Umbrella motion of the chlorosilyl radical

Let x measure the pyramidal distortion at Si in the chlorosilyl radical (SMILES [SiH2]Cl), as mass-weighted distance from planarity along a relaxed path, in units of 1.1 √u Å. In cm⁻¹, on the whole line,

H = −13.9 d²/dx² + V, V = −9805x² + 6123x⁴.

V was fitted to B3LYP/def2-TZVPP energies for |x| ≤ 1.0 (rms error 100 cm⁻¹); the rounded numbers define H. Bound the lowest even and odd levels, E₀ and E₁, and their difference δ. All claims are about this model, not about experiment.

Bounds, including derived ones and any figure marked "at most", are rounded outwards (lower ones down, upper ones up). Ratios and the percentage come from the printed numbers.

V has minima of −3925.3 at x = ±0.895, with harmonic quantum 1044. A tangent to V as a function of x² is an oscillator that lies under it:

V ≈ −3929.5 + 5.2706x² + 6123(x² − 0.8011)².

Dropping the last term gives E₀ ≥ −3921, from −3929.5 + √(13.9·5.2706). That falls short of the best upper bound below by 99% of the zero-point energy, 513.1. The tangent at x² = 0.8046 gives E₁ ≥ −3887, from −3963.9 + 3√(13.9·48.1316).

Bazley and Fox keep part of what was dropped: R² ≥ RPR for any projector P. For that take

V = −19838.52 + 12237.8x² + 6123(x² − 1.8)².

Its oscillator has states |n⟩ at −19838.52 + 412.438(2n + 1), and R = x² − 1.8 has ⟨n|R|n⟩ = 0.01685(2n + 1) − 1.8 and ⟨n + 2|R|n⟩ = 0.01685√((n + 1)(n + 2)). The rest of V is 6123R². With P on the first N states of a given parity, only finitely many levels move. For N = 1, R|0⟩ = −1.783|0⟩ + 0.02383|2⟩, so the even block is

[43, −260; −260, −17773],

with lowest eigenvalue at least −17777; the first unmoved even level is −16130. The smaller of the two bounds E₀, and is still below the tangent bound. Upper ends in the table are Ritz values in the same N + 1 states.

The width, and δ, are taken from the bounds on E₀ and E₁ before rounding.

N | E₀ | width of E₀ | δ | time
1 | [−17777, −363] | 17000 | ≤ 18000 | 10 ms
5 | [−11199, −2584] | 8600 | ≤ 8500 | 10 ms
10 | [−3450, −3408] | 41 | ≤ 39 | 20 ms
15 | [−3412.22736, −3412.22708] | 0.00027 | ≤ 0.00030 | 30 ms
20 | [−3412.227091, −3412.227090] | 7.3×10⁻⁹ | [2.4066×10⁻⁵, 2.4079×10⁻⁵] | 30 ms
25 | [−3412.227091, −3412.227090] | 6.0×10⁻¹³ | [2.40709×10⁻⁵, 2.40710×10⁻⁵] | 40 ms

The two brackets separate at N = 20. At N = 10 the lower bound on E₀ is off by at most 38 and the upper one by at most 4.3. The last row also gives E₂ in [−2425.3627, −2425.3626] and E₃ in [−2425.3580, −2425.3579]. Since E₀ < V(0) = 0, the ground state of the chlorosilyl radical dips at planarity; the higher eigenvalues of the last row's matrices show that exactly 9 levels lie below the barrier. The splitting is 721.62 to 721.64 kHz. The semiclassical estimate 1044·exp(−16.439)/√(eπ) = 2.59×10⁻⁵, with the barrier integral at the harmonic level, is 1.08 times δ.

With the same V and other masses, and R chosen afresh for each:

change | kinetic coefficient | N | E₀ | δ | lower end/2.40709×10⁻⁵
D for H throughout | 7.76 | 30 | [−3540.18, −3540.17] | [2.3875×10⁻⁸, 2.3876×10⁻⁸] | 0.000992
T for H throughout | 5.71 | 35 | [−3594.32, −3594.31] | [2.6020×10⁻¹⁰, 2.6021×10⁻¹⁰] | 1.08×10⁻⁵

Gaps and ratios use the printed bounds unless stated. Intermediate decimals and uncertified values are each rounded from full precision. The final bounds are the row N = 25, and the worked block is the row N = 1.